# Anderson's bound from overlapping clusters, with boundary terms: the π and unpaired electrons of the triplet [CH]N=CO

The triplet C₂H₃NO (SMILES [CH]N=CO, with its heavy atoms numbered from the left). Bond lengths in Å: C1–N 1.27; N–C3 1.30. We keep 6 electrons in 5 atom-centred combinations of ROHF/6-31G* orbitals of the triplet, and freeze the other 24. They are 1 = p(O), 2 = p(C1), 3 = p(N), 4 = p(C3), 5 = sp(C1). Only the Coulomb integrals (pp|qq) and the larger exchange integrals (pq|pq) are kept, and the mean field of the others is included in h. Off-diagonal elements of h that are smaller than 30 millihartree are dropped.

H = Σ h_pq E_pq + ½ Σ (pq|rs) (E_pq E_rs − δ_qr E_ps), where E_pq = a†_p↑ a_q↑ + a†_p↓ a_q↓. It is defined by these rounded integrals, in units of 5 millihartree, with h_pq = h_qp and (pq|rs) = (qp|rs) = (rs|pq). Any others are zero.
h11 = −424, h22 = −349, h33 = −415, h44 = −375, h55 = −358, h14 = −27, h23 = −32, h34 = −31
(11|11) = 157, (11|22) = 29, (11|33) = 45, (11|44) = 68, (11|55) = 31, (22|22) = 118, (22|33) = 69, (22|44) = 42, (22|55) = 100, (33|33) = 148, (33|44) = 72, (33|55) = 69, (44|44) = 124, (44|55) = 45, (55|55) = 112
(25|25) = 8

Proved bounds are rounded outwards, and the gaps between them come from the printed numbers. Means, estimates and other approximate numbers below are rounded one at a time, so a list of them can miss its exact total in the last digit, and one that shows as zero may just be small. The bounds and gains that are used to compare choices come from unrounded coefficients, so a proof with rounded ones can differ from them. Choices that are combined are tuned again together, so their gains do not simply add.

The aim is to bound the lowest energy E of 6 electrons from below. If H is a sum of terms H_c on small clusters, and each has the lowest level e_c, then every H_c − e_c is a sum of squares, and E ≥ Σ e_c. Let z1 = E_11 − 1 be the excess of electrons in orbital 1, S1 its spin, T12 = E_12 + E_21 a hop and P12 = (E_12² + E_21²)/2 a pair hop, and so on.

## A trial state

For an upper bound use a Gutzwiller state ψ. Start from the determinant with these molecular orbitals, given as unnormalized combinations of orbitals 1 to 5:
two electrons in each of (20, −3, −1, 5, 0) and (1, 17, 20, 13, 0)
one up electron in each of (0, 0, 0, 0, 1) and (8, 20, −5, −19, 0)
Expand it in occupations of the original orbitals, and multiply each term by g_p for every doubly occupied p, with g = (0.75, 0.45, 0.8, 0.6, 1).
Summing exactly over its determinants gives ⟨z⟩ ≈ (0.92, 0.01, 0.15, −0.08, 0.00) and E ≤ −1517.03.

## Making H short-ranged

Choose a few clusters so that every hop and exchange integral lies in one, preferring those whose couplings are strong and share an orbital: A = {1, 3, 4}, B = {2, 3, 4} and C = {2, 3, 5}. We allow at most four clusters of three orbitals, and stop sooner if an extra one would add little in that respect.
In terms of the z, H has the constant −1355, the linear terms −172.5 z1 − 54 z2 − 86 z3 − 86 z4 − 61 z5, and the repulsion ½ Σ J_pq z_p z_q, with J_pq = (pp|qq) − ½ (pq|pq) for p ≠ q and J_pp = (pp|pp). An exchange integral also contributes (pq|pq)(P_pq − 2 S_p·S_q). The repulsion reaches beyond the clusters, so split it into a part that fits inside them and a long-ranged part W(z) that is a sum of squares when the charges add up to zero. The more is kept inside, the less is lost with W. Tuned numerically for clusters that share each term equally, and rounded, the part inside is
41.6 z1² + 34.4 z2² + 24.4 z3² + 25.1 z4² + 47.4 z5² − 4.8 z1 z3 + 4.5 z1 z4 − 5 z2 z3 − 13.1 z2 z4 + 66.5 z2 z5 − 6.2 z3 z4 + 16 z3 z5
Exact elimination shows that the rest, W, is nonnegative for charges that add up to zero. So W(z − m) ≥ 0 for m = (0.9, 0, 0.2, −0.1, 0), which is near ⟨z⟩ and has the same sum as z. Dropping that square leaves W(z) − W(z − m), which has at most a constant and terms that are linear in z. Since Σ z = 1, we can also take a tuned chemical potential μ = −9.4 from every linear term and put it in the constant, which matters because the number of electrons in a cluster is not fixed. Then
H ≥ −1398.327 − 93.07 z1 − 9.21 z2 − 19.76 z3 − 11.19 z4 − 17.6 z5 + 41.6 z1² + 34.4 z2² + 24.4 z3² + 25.1 z4² + 47.4 z5² − 4.8 z1 z3 + 4.5 z1 z4 − 5 z2 z3 − 13.1 z2 z4 + 66.5 z2 z5 − 6.2 z3 z4 + 16 z3 z5 − 27 T14 − 32 T23 − 16 S2·S5 + 8 P25 − 31 T34

## Equal shares

Divide each term about equally among the clusters that contain it:
HA = −93.07 z1 − 6.6 z3 − 5.6 z4 + 41.6 z1² + 8.1 z3² + 12.6 z4² − 4.8 z1 z3 + 4.5 z1 z4 − 27 T14 − 3.1 z3 z4 − 15.5 T34
HB = −4.6 z2 − 6.6 z3 − 5.59 z4 + 17.2 z2² + 8.1 z3² + 12.5 z4² − 2.5 z2 z3 − 16 T23 − 13.1 z2 z4 − 3.1 z3 z4 − 15.5 T34
HC = −4.61 z2 − 6.56 z3 − 17.6 z5 + 17.2 z2² + 8.2 z3² + 47.4 z5² − 2.5 z2 z3 − 16 T23 + 66.5 z2 z5 − 16 S2·S5 + 8 P25 + 16 z3 z5

| cluster | lowest level, rounded down, with its three best numbers of electrons |
| --- | --- |
| A | −71.46 with 3 (doublet); −86.15 with 4 (singlet); −71.78 with 5 (doublet) |
| B | −19.63 with 2 (singlet); −30.28 with 3 (doublet); −30.26 with 4 (singlet) |
| C | −19.74 with 2 (singlet); −22.11 with 3 (doublet); −14.65 with 4 (singlet) |

So E ≥ −1398.327 − 86.15 − 30.28 − 22.11 = −1536.867.

## Where the clusters disagree

The bound can be low because we dropped a square, or because the separate ground states of the clusters fail to fit together into one state of all the electrons. To fit, they must at least agree about the orbitals that they share. We compare seven types of operator on those orbitals: charges, squared charges, products of charges, hops, spin couplings, pair hops and hops times charges, by which we mean (z_p + z_q) T_pq. Here are the means in those ground states, for up to three operators of each type, on which they differ most.

| operator | in each cluster | in ψ |
| --- | --- | --- |
| z3 | 0.37 in A, 0.02 in B, 0.02 in C | 0.15 |
| z4 | −0.20 in A, 0.00 in B | −0.08 |
| z2² | 0.21 in B, 0.28 in C | 0.20 |
| z3² | 0.46 in A, 0.37 in B, 0.28 in C | 0.37 |
| z4² | 0.43 in A, 0.23 in B | 0.29 |
| z2 z3 | −0.17 in B, −0.28 in C | −0.14 |
| T23 | 1.28 in B, 1.75 in C | 1.20 |
| S2·S3 | −0.30 in B, −0.50 in C | −0.28 |
| P23 | 0.17 in B, 0.28 in C | 0.14 |
| z3 z4 | −0.36 in A, −0.19 in B | −0.20 |
| T34 | 1.68 in A, 1.34 in B | 1.34 |
| S3·S4 | −0.36 in A, −0.30 in B | −0.28 |
| P34 | 0.25 in A, 0.19 in B | 0.18 |
| (z3 + z4) T34 | 0.16 in A, 0.01 in B | 0.04 |

Adding x times an operator to one cluster and taking it from another leaves the sum unchanged. To first order it raises the bound by x times the difference of the means, so it should be added where its mean is larger. But that holds only until another level of a cluster becomes its lowest, which can be almost at once, as tuning μ tends to leave two levels nearly tied. So the means are only a guide. Even operators that aren't in H can be moved.

Here is the bound when some types of operator may be moved in the best way, with μ and the split of the repulsion tuned again each time (computed, not proved). With exactly equal shares it is about −1536.77, and all the types together would give about −1520.06. To find which of them matter, add them one at a time, best first. Stop at four, or once all the rest would gain less than 1 millihartree or 8% of the remaining gap to the upper bound. Besides rounding, two things can make a proof fall short of these bounds: its tuning favours small coefficients, and leaves W a safety margin.

Alone: charges, −1529.73; squared charges, −1533.58; products of charges, −1534.99; hops, −1533.85; spin couplings, −1535.21; pair hops, −1536.29; hops times charges, −1535.92. Take the charges.

Adding next: squared charges, −1526.40; products of charges, −1528.49; hops, −1527.51; spin couplings, −1527.57; pair hops, −1529.40; hops times charges, −1529.23. Take the squared charges.

Adding next: products of charges, −1524.63; hops, −1524.19; spin couplings, −1520.87; pair hops, −1525.61; hops times charges, −1526.23. Take the spin couplings.

Adding next: products of charges, −1520.47; hops, −1520.81; pair hops, −1520.82; hops times charges, −1520.83. Take the products of charges.

## A second bound

Tuned again for that choice, and rounded, the part inside is
66.9 z1² + 41.6 z2² + 13.7 z3² + 36.4 z4² + 36.6 z5² − 26.9 z1 z3 + 30.8 z1 z4 − 8.7 z2 z3 − z2 z4 + 59.2 z2 z5 − 13.9 z3 z4 − 10.7 z3 z5
Exact elimination shows that the new W is also nonnegative for charges that add up to zero. With the same m, and μ = −13,
H ≥ −1387.94 − 127.96 z1 − 3.66 z2 + 7.24 z3 − 27.46 z4 − 8.66 z5 + 66.9 z1² + 41.6 z2² + 13.7 z3² + 36.4 z4² + 36.6 z5² − 26.9 z1 z3 + 30.8 z1 z4 − 8.7 z2 z3 − z2 z4 + 59.2 z2 z5 − 13.9 z3 z4 − 10.7 z3 z5 − 27 T14 − 32 T23 − 16 S2·S5 + 8 P25 − 31 T34

Letting the charges, squared charges, spin couplings and products of charges move, and rounding, gives
HA = −127.96 z1 + 22 z3 − 26.8 z4 + 66.9 z1² + 2.5 z3² + 40 z4² − 26.9 z1 z3 + 30.8 z1 z4 − 27 T14 − 9.3 z3 z4 − 15.5 T34 − 20.6 S3·S4
HB = −3.5 z2 − 14.8 z3 − 0.66 z4 + 10.9 z2² + 9.3 z3² − 3.6 z4² + 5.4 z2 z3 − 16 T23 + 18.5 S2·S3 − z2 z4 − 4.6 z3 z4 − 15.5 T34 + 20.6 S3·S4
HC = −0.16 z2 + 0.04 z3 − 8.66 z5 + 30.7 z2² + 1.9 z3² + 36.6 z5² − 14.1 z2 z3 − 16 T23 − 18.5 S2·S3 + 59.2 z2 z5 − 16 S2·S5 + 8 P25 − 10.7 z3 z5

| cluster | lowest level, rounded down, with its three best numbers of electrons |
| --- | --- |
| A | −74.75 with 3 (doublet); −74.74 with 4 (triplet); −74.7 with 5 (doublet) |
| B | −45.54 with 2 (singlet); −49.21 with 3 (doublet); −49.22 with 4 (singlet) |
| C | −8.63 with 2 (triplet); −8.64 with 3 (doublet); −8.63 with 4 (singlet) |

So E ≥ −1387.94 − 74.75 − 49.22 − 8.64 = −1520.55.

The lower bound is at most 3.52 below the upper bound. Evaluating each nonnegative part in ψ shows where that slack lies.

| part | slack |
| --- | --- |
| the dropped square W(z − m) | 0.00 |
| cluster A, above its lowest level | 1.64 |
| cluster B, above its lowest level | 0.86 |
| cluster C, above its lowest level | 1.01 |
| rounding of the total and of the rows above | 0.01 |

## Result

So −1520.55 ≤ E ≤ −1517.03 is proved for this Hamiltonian. The window is 3.52 wide (about 18 millihartree). Diagonalizing in floating point gives E ≈ −1518.40, which isn't part of the proof.

# The same method for 6 electrons in 5 orbitals of 1,2,4-triazole

1,2,4-triazole (C₂H₃N₃, SMILES c1nc[nH]n1, with its heavy atoms numbered from the left). Bond lengths in Å: N2–C3 1.31; C3–N4 1.35; C3–H7 1.07. We keep 6 electrons in 5 atom-centred combinations of RHF/6-31G orbitals, and freeze the other 30. They are 1 = p(C3), 2 = p(N4), 3 = sp(C3→H7), 4 = s(H7), 5 = p(N2). Only the Coulomb integrals (pp|qq) and the larger exchange integrals (pq|pq) are kept, and the mean field of the others is included in h.

H = Σ h_pq E_pq + ½ Σ (pq|rs) (E_pq E_rs − δ_qr E_ps), where E_pq = a†_p↑ a_q↑ + a†_p↓ a_q↓. It is defined by these rounded integrals, in units of 5 millihartree, with h_pq = h_qp and (pq|rs) = (qp|rs) = (rs|pq). Any others are zero.
h11 = −476, h22 = −431, h33 = −515, h44 = −383, h55 = −390, h12 = −34, h15 = −34, h25 = 10, h34 = −87
(11|11) = 116, (11|22) = 66, (11|33) = 121, (11|44) = 74, (11|55) = 66, (22|22) = 133, (22|33) = 62, (22|44) = 45, (22|55) = 48, (33|33) = 168, (33|44) = 102, (33|55) = 62, (44|44) = 164, (44|55) = 45, (55|55) = 126
(13|13) = 14

The aim is to bound the lowest energy E of 6 electrons from below.

## A trial state

For an upper bound use a Gutzwiller state ψ. Start from the determinant with these molecular orbitals, given as unnormalized combinations of orbitals 1 to 5:
two electrons in each of (6, 20, 0, 0, −3), (0, 0, 5, 4, 0) and (11, −1, 0, 0, 20)
Expand it in occupations of the original orbitals, and multiply each term by g_p for every doubly occupied p, with g = (0.9, 0.65, 0.85, 0.85, 0.6).
Summing exactly over its determinants gives ⟨z⟩ ≈ (−0.05, 0.70, 0.19, −0.19, 0.35) and E ≤ −1813.71.

## Making H short-ranged

Choose a few clusters so that every hop and exchange integral lies in one, preferring those whose couplings are strong and share an orbital: A = {1, 2, 3}, B = {1, 2, 5}, C = {1, 3, 4} and D = {1, 3, 5}. We allow at most four clusters of three orbitals, and stop sooner if an extra one would add little in that respect.
In terms of the z, H has the constant −1511, the linear terms −98 z1 − 143.5 z2 − 91 z3 − 35 z4 − 106 z5, and the repulsion ½ Σ J_pq z_p z_q, with J_pq = (pp|qq) − ½ (pq|pq) for p ≠ q and J_pp = (pp|pp). An exchange integral also contributes (pq|pq)(P_pq − 2 S_p·S_q). The repulsion reaches beyond the clusters, so split it into a part that fits inside them and a long-ranged part W(z) that is a sum of squares when the charges add up to zero. Tuned numerically for clusters that share each term equally, and rounded, the part inside is
−2.8 z1² + 44.2 z2² + 18.2 z3² + 44.6 z4² + 47.4 z5² − 14 z1 z2 − 2.6 z1 z3 − 19.7 z1 z4 − 9.7 z1 z5 − 2.3 z2 z3 + 11.2 z2 z5 − 4.4 z3 z5
Exact elimination shows that the rest, W, is nonnegative for charges that add up to zero. So W(z − m) ≥ 0 for m = (0, 0.7, 0.2, −0.2, 0.3), which is near ⟨z⟩ and has the same sum as z. Dropping that square leaves W(z) − W(z − m), which has at most a constant and terms that are linear in z. Since Σ z = 1, we can also take a tuned chemical potential μ = −6.3 from every linear term and put it in the constant, which matters because the number of electrons in a cluster is not fixed. Then
H ≥ −1541.393 − 8.41 z1 − 91.08 z2 − 13.85 z3 + 21.74 z4 − 60.3 z5 − 2.8 z1² + 44.2 z2² + 18.2 z3² + 44.6 z4² + 47.4 z5² − 14 z1 z2 − 2.6 z1 z3 − 19.7 z1 z4 − 9.7 z1 z5 − 2.3 z2 z3 + 11.2 z2 z5 − 4.4 z3 z5 − 34 T12 − 28 S1·S3 + 14 P13 − 34 T15 + 10 T25 − 87 T34

## Equal shares

Divide each term about equally among the clusters that contain it:
HA = −2.1 z1 − 45.5 z2 − 4.6 z3 − 0.7 z1² + 22.1 z2² + 6.1 z3² − 7 z1 z2 − 17 T12 − 0.9 z1 z3 − 9.3 S1·S3 + 4.7 P13 − 2.3 z2 z3
HB = −2.1 z1 − 45.58 z2 − 30.1 z5 − 0.7 z1² + 22.1 z2² + 23.7 z5² − 7 z1 z2 − 17 T12 − 4.8 z1 z5 − 17 T15 + 11.2 z2 z5 + 10 T25
HC = −2.1 z1 − 4.6 z3 + 21.74 z4 − 0.7 z1² + 6.1 z3² + 44.6 z4² − 0.9 z1 z3 − 9.3 S1·S3 + 4.7 P13 − 19.7 z1 z4 − 87 T34
HD = −2.11 z1 − 4.65 z3 − 30.2 z5 − 0.7 z1² + 6 z3² + 23.7 z5² − 0.8 z1 z3 − 9.4 S1·S3 + 4.6 P13 − 4.9 z1 z5 − 17 T15 − 4.4 z3 z5

| cluster | lowest level, rounded down, with its three best numbers of electrons |
| --- | --- |
| A | −34.89 with 3 (doublet); −34.9 with 4 (singlet); −34.9 with 6 (singlet) |
| B | −42 with 3 (doublet); −66.23 with 4 (singlet); −52.9 with 5 (doublet) |
| C | −153.44 with 2 (singlet); −152.02 with 3 (doublet); −153.43 with 4 (singlet) |
| D | −28.1 with 3 (doublet); −28.21 with 4 (singlet); −23.3 with 5 (doublet) |

So E ≥ −1541.393 − 34.9 − 66.23 − 153.44 − 28.21 = −1824.173.

## Where the clusters disagree

The bound can be low because we dropped a square, or because the separate ground states of the clusters fail to fit together into one state of all the electrons. Here are the means in those ground states, for up to three operators of each type, on which they differ most.

| operator | in each cluster | in ψ |
| --- | --- | --- |
| z1 | 1.00 in A, 0.04 in B, −1.00 in C, −0.41 in D | −0.05 |
| z2 | 1.00 in A, 0.63 in B | 0.70 |
| z3 | 1.00 in A, 0.19 in C, 0.98 in D | 0.19 |
| z1² | 1.00 in A, 0.41 in B, 1.00 in C, 0.50 in D | 0.42 |
| z2² | 1.00 in A, 0.67 in B | 0.72 |
| z3² | 1.00 in A, 0.45 in C, 1.00 in D | 0.44 |
| z1 z2 | 1.00 in A, −0.13 in B | −0.19 |
| T12 | 0.00 in A, 1.17 in B | 1.11 |
| S1·S2 | 0.00 in A, −0.14 in B | −0.12 |
| P12 | 0.00 in A, 0.12 in B | 0.10 |
| (z1 + z2) T12 | 0.00 in A, 0.48 in B | 0.45 |
| z1 z3 | 1.00 in A, −0.19 in C, −0.43 in D | −0.01 |
| P13 | 0.00 in A, −0.01 in C, −0.14 in D | 0.00 |
| z1 z5 | −0.23 in B, −0.48 in D | −0.28 |
| T15 | 1.55 in B, 1.73 in D | 1.59 |
| S1·S5 | −0.30 in B, −0.37 in D | −0.31 |
| P15 | 0.22 in B, 0.26 in D | 0.23 |
| (z1 + z5) T15 | 0.33 in B, 0.00 in D | 0.28 |

Here is the bound when some types of operator may be moved in the best way, with μ and the split of the repulsion tuned again each time (computed, not proved). With exactly equal shares it is about −1823.98, and all the types together would give about −1814.56.

Alone: charges, −1816.99; squared charges, −1821.28; products of charges, −1817.97; hops, −1821.87; spin couplings, −1821.67; pair hops, −1822.92; hops times charges, −1819.89. Take the charges.

Adding next: squared charges, −1816.53; products of charges, −1816.45; hops, −1816.94; spin couplings, −1816.25; pair hops, −1816.23; hops times charges, −1816.94. Take the pair hops.

Adding next: squared charges, −1815.76; products of charges, −1815.90; hops, −1816.20; spin couplings, −1814.87; hops times charges, −1816.03. Take the spin couplings.

Adding next: squared charges, −1814.63; products of charges, −1814.80; hops, −1814.83; hops times charges, −1814.71. Take the squared charges.

## A second bound

Tuned again for that choice, and rounded, the part inside is
−5.3 z1² + 49.3 z2² + 23.1 z3² + 40.8 z4² + 46 z5² − 14.3 z1 z2 + 2.8 z1 z3 − 17.5 z1 z4 − 14.2 z1 z5 − 2.8 z2 z3 + 13.9 z2 z5 − 2.8 z3 z5
Exact elimination shows that the new W is also nonnegative for charges that add up to zero. With the same m, and μ = −6.9,
H ≥ −1538.983 − 6.89 z1 − 98.33 z2 − 15.34 z3 + 20.82 z4 − 61.07 z5 − 5.3 z1² + 49.3 z2² + 23.1 z3² + 40.8 z4² + 46 z5² − 14.3 z1 z2 + 2.8 z1 z3 − 17.5 z1 z4 − 14.2 z1 z5 − 2.8 z2 z3 + 13.9 z2 z5 − 2.8 z3 z5 − 34 T12 − 28 S1·S3 + 14 P13 − 34 T15 + 10 T25 − 87 T34

Letting the charges, pair hops, spin couplings and squared charges move, and rounding, gives
HA = −3.8 z1 − 49.2 z2 + 2 z3 + 1.8 z1² + 24.7 z2² + 0.1 z3² − 7.2 z1 z2 − 17 T12 − 3.9 P12 + 0.9 z1 z3 − 2.8 z2 z3
HB = 8.5 z1 − 49.13 z2 − 30.5 z5 − 9 z1² + 24.6 z2² + 27.2 z5² − 7.1 z1 z2 − 17 T12 + 3.9 P12 − 7.1 z1 z5 − 17 T15 + 2.5 P15 + 13.9 z2 z5 + 10 T25
HC = −2.9 z1 − 18.4 z3 + 20.82 z4 + 0.4 z1² + 22.9 z3² + 40.8 z4² + 0.9 z1 z3 − 27.1 S1·S3 + 13.7 P13 − 17.5 z1 z4 − 87 T34
HD = −8.69 z1 + 1.06 z3 − 30.57 z5 + 1.5 z1² + 0.1 z3² + 18.8 z5² + z1 z3 − 0.9 S1·S3 + 0.3 P13 − 7.1 z1 z5 − 17 T15 − 2.5 P15 − 2.8 z3 z5

| cluster | lowest level, rounded down, with its three best numbers of electrons |
| --- | --- |
| A | −33.63 with 3 (doublet); −33.7 with 4 (singlet); −33.7 with 5 (doublet) |
| B | −54.08 with 3 (doublet); −66.91 with 4 (singlet); −50.31 with 5 (doublet) |
| C | −148.52 with 2 (singlet); −148.55 with 3 (doublet); −148.53 with 4 (singlet) |
| D | −26.76 with 2 (singlet); −26.76 with 3 (doublet); −26.78 with 4 (singlet) |

So E ≥ −1538.983 − 33.7 − 66.91 − 148.55 − 26.78 = −1814.923.

The lower bound is at most 1.22 below the upper bound.

| part | slack |
| --- | --- |
| the dropped square W(z − m) | 0.11 |
| cluster A, above its lowest level | 0.14 |
| cluster B, above its lowest level | 0.04 |
| cluster C, above its lowest level | 0.79 |
| cluster D, above its lowest level | 0.14 |

## Result

So, rounding outwards, −1814.93 ≤ E ≤ −1813.71 is proved for this Hamiltonian. The window is 1.22 wide (about 6.1 millihartree). Diagonalizing in floating point gives E ≈ −1814.44, which isn't part of the proof.

# The same method for two As–Cl σ bonds and three lone pairs of the molecule Cl[AsH]Cl

The molecule AsCl₂H (SMILES Cl[AsH]Cl, with its heavy atoms numbered from the left). Bond lengths in Å: Cl1–As, As–Cl3 2.14. We keep 10 electrons in 7 atom-centred combinations of RHF/def2-SVP orbitals, and freeze the other 58. They are 1 = sp(Cl1→As), 2 = sp(As→Cl1), 3 = sp(As→Cl3), 4 = sp(Cl3→As), 5 = p(Cl3), 6 = p(Cl1), 7 = p′(Cl3). Only the Coulomb integrals (pp|qq) and the larger exchange integrals (pq|pq) are kept, and the mean field of the others is included in h. Off-diagonal elements of h that are smaller than 40 millihartree are dropped.

H = Σ h_pq E_pq + ½ Σ (pq|rs) (E_pq E_rs − δ_qr E_ps), where E_pq = a†_p↑ a_q↑ + a†_p↓ a_q↓. It is defined by these rounded integrals, in units of 10 millihartree, with h_pq = h_qp and (pq|rs) = (qp|rs) = (rs|pq). Any others are zero.
h11 = −321, h22 = −277, h33 = −285, h44 = −378, h55 = −343, h66 = −285, h77 = −341, h12 = −25, h25 = 6, h34 = −26
(11|11) = 64, (11|22) = 34, (11|33) = 26, (11|44) = 20, (11|55) = 18, (11|66) = 50, (11|77) = 17, (22|22) = 44, (22|33) = 38, (22|44) = 26, (22|55) = 22, (22|66) = 27, (22|77) = 22, (33|33) = 44, (33|44) = 34, (33|55) = 27, (33|66) = 22, (33|77) = 27, (44|44) = 64, (44|55) = 50, (44|66) = 18, (44|77) = 49, (55|55) = 53, (55|66) = 16, (55|77) = 47, (66|66) = 53, (66|77) = 16, (77|77) = 53
(16|16) = 5, (23|23) = 3, (45|45) = 5, (47|47) = 5, (57|57) = 3

The aim is to bound the lowest energy E of 10 electrons from below.

## A trial state

For an upper bound use a Gutzwiller state ψ. Start from the determinant with these molecular orbitals, given as unnormalized combinations of orbitals 1 to 7:
two electrons in each of (20, 11, 0, 0, 0, 0, 0), (0, 0, 13, 20, 0, 0, 0), (1, −2, 0, 0, 20, 0, 0), (0, 0, 0, 0, 0, 1, 0) and (0, 0, 0, 0, 0, 0, 1)
Expand it in occupations of the original orbitals, and multiply each term by g_p for every doubly occupied p, with g = (0.7, 1, 0.85, 0.85, 0.7, 1, 1).
Summing exactly over its determinants gives ⟨z⟩ ≈ (0.35, −0.31, −0.35, 0.35, 0.96, 1.00, 1.00) and E ≤ −1964.79.

## Making H short-ranged

Choose a few clusters so that every hop and exchange integral lies in one, preferring those whose couplings are strong and share an orbital: A = {1, 2, 3, 4}, B = {1, 2, 5, 6} and C = {3, 4, 5, 7}. We allow at most three clusters of four orbitals, and stop sooner if an extra one would add little in that respect.
In terms of the z, H has the constant −1634.5, the linear terms −126.5 z1 − 87.5 z2 − 90.5 z3 − 154 z4 − 140.5 z5 − 112 z6 − 140.5 z7, and the repulsion ½ Σ J_pq z_p z_q, with J_pq = (pp|qq) − ½ (pq|pq) for p ≠ q and J_pp = (pp|pp). An exchange integral also contributes (pq|pq)(P_pq − 2 S_p·S_q). The repulsion reaches beyond the clusters, so split it into a part that fits inside them and a long-ranged part W(z) that is a sum of squares when the charges add up to zero. Tuned numerically for clusters that share each term equally, and rounded, the part inside is
18.6 z1² + 13.4 z2² + 12.7 z3² + 8.2 z4² + 3.3 z5² − 8.8 z6² − 10.4 z7² + 13 z1 z2 + 7.7 z1 z3 − 3 z1 z4 − 13 z1 z5 + 7.6 z1 z6 + 20.3 z2 z3 + 2.3 z2 z4 − 6.8 z2 z5 − 4.4 z2 z6 + 4 z3 z4 − 5 z3 z5 − 2.7 z3 z7 + 3 z4 z5 − 4.2 z4 z7 − 15.5 z5 z6 + 4.4 z5 z7
Exact elimination shows that the rest, W, is nonnegative for charges that add up to zero. So W(z − m) ≥ 0 for m = (0.3, −0.3, −0.3, 0.3, 1, 1, 1), which is near ⟨z⟩ and has the same sum as z. Dropping that square leaves W(z) − W(z − m), which has at most a constant and terms that are linear in z. Since Σ z = 3, we can also take a tuned chemical potential μ = 1 from every linear term and put it in the constant, which matters because the number of electrons in a cluster is not fixed. Then
H ≥ −1826.177 − 36.45 z1 − 2.91 z2 − 3.75 z3 − 36.73 z4 − 18.09 z5 + 6.45 z6 − 5.8 z7 + 18.6 z1² + 13.4 z2² + 12.7 z3² + 8.2 z4² + 3.3 z5² − 8.8 z6² − 10.4 z7² + 13 z1 z2 + 7.7 z1 z3 − 3 z1 z4 − 13 z1 z5 + 7.6 z1 z6 + 20.3 z2 z3 + 2.3 z2 z4 − 6.8 z2 z5 − 4.4 z2 z6 + 4 z3 z4 − 5 z3 z5 − 2.7 z3 z7 + 3 z4 z5 − 4.2 z4 z7 − 15.5 z5 z6 + 4.4 z5 z7 − 25 T12 − 10 S1·S6 + 5 P16 − 6 S2·S3 + 3 P23 + 6 T25 − 26 T34 − 10 S4·S5 + 5 P45 − 10 S4·S7 + 5 P47 − 6 S5·S7 + 3 P57

## Equal shares

Divide each term about equally among the clusters that contain it:
HA = −18.2 z1 − 1.5 z2 − 1.9 z3 − 18.4 z4 + 9.3 z1² + 6.7 z2² + 6.3 z3² + 4.1 z4² + 6.5 z1 z2 − 12.5 T12 + 7.7 z1 z3 − 3 z1 z4 + 20.3 z2 z3 − 6 S2·S3 + 3 P23 + 2.3 z2 z4 + 2 z3 z4 − 13 T34
HB = −18.25 z1 − 1.41 z2 − 9 z5 + 6.45 z6 + 9.3 z1² + 6.7 z2² + 1.6 z5² − 8.8 z6² + 6.5 z1 z2 − 12.5 T12 − 13 z1 z5 + 7.6 z1 z6 − 10 S1·S6 + 5 P16 − 6.8 z2 z5 + 6 T25 − 4.4 z2 z6 − 15.5 z5 z6
HC = −1.85 z3 − 18.33 z4 − 9.09 z5 − 5.8 z7 + 6.4 z3² + 4.1 z4² + 1.7 z5² − 10.4 z7² + 2 z3 z4 − 13 T34 − 5 z3 z5 − 2.7 z3 z7 + 3 z4 z5 − 10 S4·S5 + 5 P45 − 4.2 z4 z7 − 10 S4·S7 + 5 P47 + 4.4 z5 z7 − 6 S5·S7 + 3 P57

| cluster | lowest level, rounded down, with its three best numbers of electrons |
| --- | --- |
| A | −49.18 with 4 (singlet); −49.3 with 5 (doublet); −45.03 with 6 (singlet) |
| B | −48.94 with 4 (singlet); −49.08 with 6 (singlet); −49.03 with 7 (doublet) |
| C | −42.89 with 5 (doublet); −42.86 with 6 (singlet); −42.86 with 7 (doublet) |

So E ≥ −1826.177 − 49.3 − 49.08 − 42.89 = −1967.447.

## Where the clusters disagree

The bound can be low because we dropped a square, or because the separate ground states of the clusters fail to fit together into one state of all the electrons. Here are the means in those ground states, for up to three operators of each type, on which they differ most.

| operator | in each cluster | in ψ |
| --- | --- | --- |
| z1 | 0.67 in A, 0.32 in B | 0.35 |
| z2 | 0.33 in A, −0.28 in B | −0.31 |
| z5 | 0.96 in B, 0.00 in C | 0.96 |
| z1² | 0.67 in A, 0.49 in B | 0.50 |
| z3² | 0.71 in A, 0.55 in C | 0.50 |
| z5² | 0.96 in B, 0.00 in C | 0.96 |
| z1 z2 | 0.00 in A, −0.46 in B | −0.47 |
| T12 | 0.94 in A, 1.83 in B | 1.82 |
| S1·S2 | 0.00 in A, −0.37 in B | −0.37 |
| P12 | 0.00 in A, 0.35 in B | 0.34 |
| (z1 + z2) T12 | 0.93 in A, 0.04 in B | 0.04 |
| z3 z4 | −0.70 in A, −0.55 in C | −0.50 |
| T34 | 1.47 in A, 1.76 in C | 1.85 |
| S3·S4 | −0.22 in A, −0.33 in C | −0.37 |
| P34 | 0.23 in A, 0.33 in C | 0.36 |

Here is the bound when some types of operator may be moved in the best way, with μ and the split of the repulsion tuned again each time (computed, not proved). With exactly equal shares it is about −1967.15, and all the types together would give about −1965.16.

Alone: charges, −1965.24; squared charges, −1966.97; products of charges, −1967.00; hops, −1966.89; spin couplings, −1967.06; pair hops, −1967.11; hops times charges, −1967.15. Take the charges.

## A second bound

Tuned again for that choice, and rounded, the part inside is
19.9 z1² + 5.1 z2² + 3.2 z3² + 16.5 z4² + 8.6 z5² + 12 z6² + 2.8 z7² + 5.1 z1 z2 − 2.4 z1 z4 − 11.7 z1 z5 + 25.3 z1 z6 + 5.6 z2 z3 − 1.3 z2 z4 − 12.5 z2 z5 − 0.2 z3 z4 − 6.6 z3 z5 − 10.2 z3 z7 + 17.5 z4 z5 + 12.6 z4 z7 − 11 z5 z6 + 19.4 z5 z7
Exact elimination shows that the new W is also nonnegative for charges that add up to zero. With the same m, and μ = −16.4,
H ≥ −1801.268 − 43.69 z1 + 9.85 z2 + 16.21 z3 − 58.13 z4 − 37.72 z5 − 26.24 z6 − 37.09 z7 + 19.9 z1² + 5.1 z2² + 3.2 z3² + 16.5 z4² + 8.6 z5² + 12 z6² + 2.8 z7² + 5.1 z1 z2 − 2.4 z1 z4 − 11.7 z1 z5 + 25.3 z1 z6 + 5.6 z2 z3 − 1.3 z2 z4 − 12.5 z2 z5 − 0.2 z3 z4 − 6.6 z3 z5 − 10.2 z3 z7 + 17.5 z4 z5 + 12.6 z4 z7 − 11 z5 z6 + 19.4 z5 z7 − 25 T12 − 10 S1·S6 + 5 P16 − 6 S2·S3 + 3 P23 + 6 T25 − 26 T34 − 10 S4·S5 + 5 P45 − 10 S4·S7 + 5 P47 − 6 S5·S7 + 3 P57

Letting the charges move, and rounding, gives
HA = −21.8 z1 − 6.8 z2 − 6.4 z3 − 21.1 z4 + 9.9 z1² + 2.5 z2² + 1.6 z3² + 8.3 z4² + 2.5 z1 z2 − 12.5 T12 − 2.4 z1 z4 + 5.6 z2 z3 − 6 S2·S3 + 3 P23 − 1.3 z2 z4 − 0.1 z3 z4 − 13 T34
HB = −21.89 z1 + 16.65 z2 − 0.4 z5 − 26.24 z6 + 10 z1² + 2.6 z2² + 4.3 z5² + 12 z6² + 2.6 z1 z2 − 12.5 T12 − 11.7 z1 z5 + 25.3 z1 z6 − 10 S1·S6 + 5 P16 − 12.5 z2 z5 + 6 T25 − 11 z5 z6
HC = 22.61 z3 − 37.03 z4 − 37.32 z5 − 37.09 z7 + 1.6 z3² + 8.2 z4² + 4.3 z5² + 2.8 z7² − 0.1 z3 z4 − 13 T34 − 6.6 z3 z5 − 10.2 z3 z7 + 17.5 z4 z5 − 10 S4·S5 + 5 P45 + 12.6 z4 z7 − 10 S4·S7 + 5 P47 + 19.4 z5 z7 − 6 S5·S7 + 3 P57

| cluster | lowest level, rounded down, with its three best numbers of electrons |
| --- | --- |
| A | −47.21 with 4 (singlet); −47.22 with 5 (doublet); −45.33 with 6 (singlet) |
| B | −38.79 with 4 (triplet); −39.08 with 5 (doublet); −45.3 with 6 (singlet) |
| C | −71.56 with 4 (singlet); −71.55 with 5 (doublet); −71.58 with 6 (singlet) |

So E ≥ −1801.268 − 47.22 − 45.3 − 71.58 = −1965.368.

The lower bound is at most 0.58 below the upper bound.

| part | slack |
| --- | --- |
| the dropped square W(z − m) | 0.09 |
| cluster A, above its lowest level | 0.13 |
| cluster B, above its lowest level | 0.04 |
| cluster C, above its lowest level | 0.32 |

## Result

So, rounding outwards, −1965.37 ≤ E ≤ −1964.79 is proved for this Hamiltonian. The window is 0.58 wide (about 5.8 millihartree). Diagonalizing in floating point gives E ≈ −1965.07, which isn't part of the proof.